The spinless Salpeter equation for a particle of mass 2 in a sum of two powers

In the continuum in three dimensions (ħ = c = 1), H = √(p² + 4) + V(r), with V = r² + √r. Bound the lowest level E for ℓ = 0, 1 and 2. Gaps are relative to the kinetic energy, without the rest mass.

Bounds are rounded outwards (lower ones down, upper ones up). Gaps and other percentages come from the printed numbers.

Two local substitutes for the root give lower bounds. One is Herbst's inequality, which in the sector ℓ is |p| ≥ C/r with C = 2Γ(ℓ/2 + 1)²/Γ(ℓ/2 + ½)². It's applied after √(p² + 4) ≥ s|p| + 2√(1 − s²) for any s in [0, 1]. The other uses that the square root is operator monotone: for any φ(r), 4 + p² ≥ M = 4 + φ′ + (2ℓ + 2)φ/r − φ², so H ≥ V + √M if M ≥ 0. From above, the root lies below each tangent (4 + p² + μ²)/(2μ), which gives a Schrödinger operator, and Ritz's method can take it exactly in momentum space. All bounds are proved in interval arithmetic. Brackets show the gap to the best bound on the other side.

For ℓ = 0, where the kinetic energy is about 0.854 (uncertified):
- With C = 2/π and s = 0.57, V + 0.57C/r ≥ 1.6784, with its minimum at r ≈ 0.47, and the mass adds about 1.6433, so E ≥ 3.321 (96%).
- φ = 2r/√(0.25 + r²) gives M = 4 + 6/√(0.25 + r²) − 4r²/(0.25 + r²) − 2r²/(0.25 + r²)^(3/2) and E ≥ 3.925 (25%), tightest at r ≈ 0.64.
- φ = 1.6r/√(0.25 + r²) + 3.2r/(4 + r²) gives M = 4 + 4.8/√(0.25 + r²) − 2.56r²/(0.25 + r²) + 9.6/(4 + r²) − 1.6r²/(0.25 + r²)^(3/2) − 10.24r²/((4 + r²)√(0.25 + r²)) − 16.64r²/(4 + r²)² and E ≥ 3.988 (18%), tightest at r ≈ 0.70.
- The best φ solves a Klein–Gordon problem: a validated node count shows 4 + p² ≥ max(4.114 − V, 0)², so E ≥ 4.114 (3.0%).
- The nonrelativistic tangent μ = 2 adds 2 to the level of p²/4 + V, at most 2.3559, so E ≤ 4.356 (28%).
- The tangent μ = 2.86 adds about 2.1293 to the level of p²/5.72 + V, at most 2.0707, so E ≤ 4.200 (10%).
- The radial function e^(−2.4r) has ⟨V⟩ ≈ 1.2793 and ⟨p²⟩ = 5.76, so Jensen's inequality would put its kinetic term below 3.1241. Its momentum density, ∝ p²/(p² + 5.76)⁴, gives about 2.9585, so E ≤ 4.238 (15%).
- Polynomials of 4, 6 and 8 terms times e^(−5r) give E ≤ 4.14057, 4.13982 and 4.13979 (0.9 s).
So 4.114 ≤ E ≤ 4.13979, a gap of 3.0%. The last Ritz step gained 0.12% of that.

For ℓ = 1, where the kinetic energy is about 1.34 (uncertified):
- With C = π/2 and s = 0.73, V + 0.73C/r ≥ 2.957, with its minimum at r ≈ 0.74, and the mass adds about 1.367, so E ≥ 4.32 (56%).
- φ = 3.97r e^(−0.5r) gives M = 4 + 19.85e^(−0.5r) − 1.985r e^(−0.5r) − 15.7609r²e^(−r) and E ≥ 4.88 (14%), tightest at r = 0.
- φ = 6r e^(−0.5r) − 1.6r/√(1 + r²) gives M = 4 − 8/√(1 + r²) + 30e^(−0.5r) − 3r e^(−0.5r) − 2.56r²/(1 + r²) + 19.2r²e^(−0.5r)/√(1 + r²) + 1.6r²/(1 + r²)^(3/2) − 36r²e^(−r) and E ≥ 4.97 (7.7%), tightest at r ≈ 0.82.
- The best φ gives E ≥ 5.049 (1.8%).
- The nonrelativistic tangent μ = 2 adds 2 to the level of p²/4 + V, at most 3.5043, so E ≤ 5.505 (34%).
- The tangent μ = 3.4 adds about 2.2882 to the level of p²/6.8 + V, at most 2.8546, so E ≤ 5.143 (7.0%).
- The radial function r e^(−3r) has ⟨V⟩ ≈ 1.7237 and ⟨p²⟩ = 9, so Jensen's inequality would put its kinetic term below 3.6056. Its momentum density, ∝ p⁴/(p² + 9)⁶, gives about 3.4449, so E ≤ 5.169 (9.0%).
- Polynomials of 4, 6 and 8 terms times r e^(−6r) give E ≤ 5.07280, 5.07261 and 5.07259 (1.0 s).
So 5.049 ≤ E ≤ 5.07259, a gap of 1.8%. The last Ritz step gained under 0.1% of that.

For ℓ = 2, where the kinetic energy is about 1.81 (uncertified):
- With C = 8/π and s = 0.81, V + 0.81C/r ≥ 4.047, with its minimum at r ≈ 0.93, and the mass adds about 1.1729, so E ≥ 5.21 (39%).
- φ = 4.6r e^(−0.5r) gives M = 4 + 32.2e^(−0.5r) − 2.3r e^(−0.5r) − 21.16r²e^(−r) and E ≥ 5.78 (7.2%), tightest at r ≈ 0.95.
- φ = 5.3r e^(−0.5r) − 0.531r/(0.5 + r) gives M = 4 − 3.717/(0.5 + r) + 37.1e^(−0.5r) − 2.65r e^(−0.5r) + 0.531r/(0.5 + r)² − 0.281961r²/(0.5 + r)² + 5.6286r²e^(−0.5r)/(0.5 + r) − 28.09r²e^(−r) and E ≥ 5.80 (6.1%), tightest at r ≈ 0 and 1.0.
- The best φ gives E ≥ 5.890 (1.1%).
- The nonrelativistic tangent μ = 2 adds 2 to the level of p²/4 + V, at most 4.6079, so E ≤ 6.608 (40%).
- The tangent μ = 3.8 adds about 2.4263 to the level of p²/7.6 + V, at most 3.5588, so E ≤ 5.986 (5.3%).
- The radial function r² e^(−3.5r) has ⟨V⟩ ≈ 2.1252 and ⟨p²⟩ = 12.25, so Jensen's inequality would put its kinetic term below 4.0312. Its momentum density, ∝ p⁶/(p² + 12.25)⁸, gives about 3.8766, so E ≤ 6.002 (6.2%).
- Polynomials of 4, 6 and 8 terms times r² e^(−8r) give E ≤ 5.96772, 5.91091 and 5.91073 (1.1 s).
So 5.890 ≤ E ≤ 5.91073, a gap of 1.1%. The last Ritz step gained 0.87% of that.

The step from ℓ = 0 to ℓ = 1 is therefore between 0.909 and 0.959.